An SU(N) antiferromagnet on a 3 × 3 grid

Each site has one of N colours A, B, …, and Pᵢⱼ swaps two sites. Enclose the lowest eigenvalue E₀ of
  (a) H = P₁₂ + P₁₄ + 4P₂₃ + P₂₅ + 2P₃₆ + P₄₅ + 2P₄₇ + P₅₆ + P₅₈ + P₆₉ + 4P₇₈ + P₈₉, with N = 3
  (b) H = P₁₂ + 3P₁₄ + P₂₃ + P₂₅ + P₃₆ + P₄₅ + P₄₇ + P₅₆ + P₅₈ + 3P₆₉ + P₇₈ + P₈₉, with N = 3
  (c) H = P₁₂ + P₁₄ + P₂₃ + 2P₂₅ + P₃₆ + 2P₄₅ + P₄₇ + 2P₅₆ + 2P₅₈ + P₆₉ + P₇₈ + P₈₉, with N = 3
  (d) H = 2P₁₂ + P₁₄ + 2P₂₃ + 2P₂₅ + 2P₃₆ + 2P₄₅ + 2P₄₇ + 2P₅₆ + 2P₅₈ + 2P₆₉ + 2P₇₈ + P₈₉, with N = 3

Bounds are rounded outwards (lower ones down, upper ones up). Percentages come from the rounded numbers as printed.

(a) Each swap is ±1, so E₀ ≥ −20. A group of sites is classified by Young diagrams of at most N rows, written by their row lengths. The sum of the swaps of a new site with the group equals the content of the new box, its column minus its row (Jucys and Murphy). Too few colours forbid the lowest contents. Split H into the left sides of
  P₁₂ + P₂₃ + P₂₅ ≥ −2: site 2's box has content at least 1 − N = −2
  P₁₄ + P₄₅ + P₄₇ ≥ −2: site 4's box has content at least −2
  P₃₆ + P₅₆ + P₆₉ ≥ −2: site 6's box has content at least −2
  P₅₈ + P₇₈ + P₈₉ ≥ −2: site 8's box has content at least −2
  3P₂₃ + P₃₆ + P₄₇ + 3P₇₈ ≥ −8
The shared terms add up: 3 + 1 = 4 for P₂₃, P₇₈; 1 + 1 = 2 for P₃₆, P₄₇. So E₀ ≥ −16.

For an upper bound, take the antisymmetric states of colours ABC on sites 1, 2 and 3; ABC on sites 4, 7 and 8; ABC on sites 5, 6 and 9. A swap is −1 within a group, and between groups its mean is the chance that the two colours agree. So ⟨H⟩ = −1 + 1/3 + 4·(−1) + 1/3 + 2·(1/3) + 1/3 + 2·(−1) − 1 + 1/3 − 1 + 4·(−1) + 1/3 = −32/3 ≤ −10.6666.

Hence −16 ≤ E₀ ≤ −10.6666, a gap of 31% of the trial energy's depth below the spectrum's mean (at 20/3).

(b) Each swap is ±1, so E₀ ≥ −16. Split H into the left sides of
  P₁₂ + P₂₃ + P₂₅ ≥ −2: site 2's box has content at least −2
  P₁₄ + P₄₅ + P₄₇ ≥ −2: site 4's box has content at least −2
  P₃₆ + P₅₆ + P₆₉ ≥ −2: site 6's box has content at least −2
  P₅₈ + P₇₈ + P₈₉ ≥ −2: site 8's box has content at least −2
  2P₁₄ + 2P₆₉ ≥ −4
Here 2 + 1 = 3 for P₁₄, P₆₉. So E₀ ≥ −12.

For an upper bound, take the antisymmetric states of colours ABC on sites 1, 4 and 7; ABC on sites 2, 3 and 5; ABC on sites 6, 8 and 9. So ⟨H⟩ = 1/3 + 3·(−1) − 1 − 1 + 1/3 + 1/3 − 1 + 1/3 + 1/3 + 3·(−1) + 1/3 − 1 = −8.

Hence −12 ≤ E₀ ≤ −8, a gap of 30% of the trial energy's depth below the spectrum's mean (at 16/3).

(c) Each swap is ±1, so E₀ ≥ −16. The swaps of two new sites with a group add up to their two contents minus their own swap, which must be 1 if their boxes share a row and −1 if they share a column. Split H into the left sides of
  P₁₂ + P₁₄ + P₂₅ + P₄₅ ≥ −2: adding 1 and 5 to {2, 4} gives at least 1 − 2 − 1 from (1, 1), −1 + 0 − 1 from (2)
  P₂₃ + P₂₅ + P₃₆ + P₅₆ ≥ −2: adding 2 and 6 to {3, 5} gives at least 1 − 2 − 1 from (1, 1), −1 + 0 − 1 from (2)
  P₄₅ + P₄₇ + P₅₈ + P₇₈ ≥ −2: adding 4 and 8 to {5, 7} gives at least 1 − 2 − 1 from (1, 1), −1 + 0 − 1 from (2)
  P₅₆ + P₅₈ + P₆₉ + P₈₉ ≥ −2: adding 5 and 9 to {6, 8} gives at least 1 − 2 − 1 from (1, 1), −1 + 0 − 1 from (2)
Here 1 + 1 = 2 for P₂₅, P₄₅, P₅₆, P₅₈. So E₀ ≥ −8.

For an upper bound, take the antisymmetric states of colours ABC on sites 1, 4 and 7; ABC on sites 2, 5 and 8; ABC on sites 3, 6 and 9. So ⟨H⟩ = 1/3 − 1 + 1/3 + 2·(−1) − 1 + 2·(1/3) − 1 + 2·(1/3) + 2·(−1) − 1 + 1/3 + 1/3 = −16/3 ≤ −5.3333.

Hence −8 ≤ E₀ ≤ −5.3333, a gap of 25% of the trial energy's depth below the spectrum's mean (at 16/3).

(d) Each swap is ±1, so E₀ ≥ −22. Split H into the left sides of
  2(P₁₂ + P₂₃ + P₂₅) ≥ −4: site 2's box has content at least −2
  P₄₅ + P₄₇ + P₅₈ + P₇₈ ≥ −2: adding 4 and 8 to {5, 7} gives at least 1 − 2 − 1 from (1, 1), −1 + 0 − 1 from (2)
  P₁₄ + P₄₅ + P₄₇ ≥ −2: site 4's box has content at least −2
  2(P₃₆ + P₅₆ + P₆₉) ≥ −4: site 6's box has content at least −2
  P₅₈ + P₇₈ + P₈₉ ≥ −2: site 8's box has content at least −2
Here 1 + 1 = 2 for P₄₅, P₄₇, P₅₈, P₇₈. So E₀ ≥ −14.

For an upper bound, take the antisymmetric states of colours ABC on sites 1, 2 and 3; ABC on sites 4, 7 and 8; ABC on sites 5, 6 and 9. So ⟨H⟩ = 2·(−1) + 1/3 + 2·(−1) + 2·(1/3) + 2·(1/3) + 2·(1/3) + 2·(−1) + 2·(−1) + 2·(1/3) + 2·(−1) + 2·(−1) + 1/3 = −26/3 ≤ −8.6666.

Hence −14 ≤ E₀ ≤ −8.6666, a gap of 33% of the trial energy's depth below the spectrum's mean (at 22/3).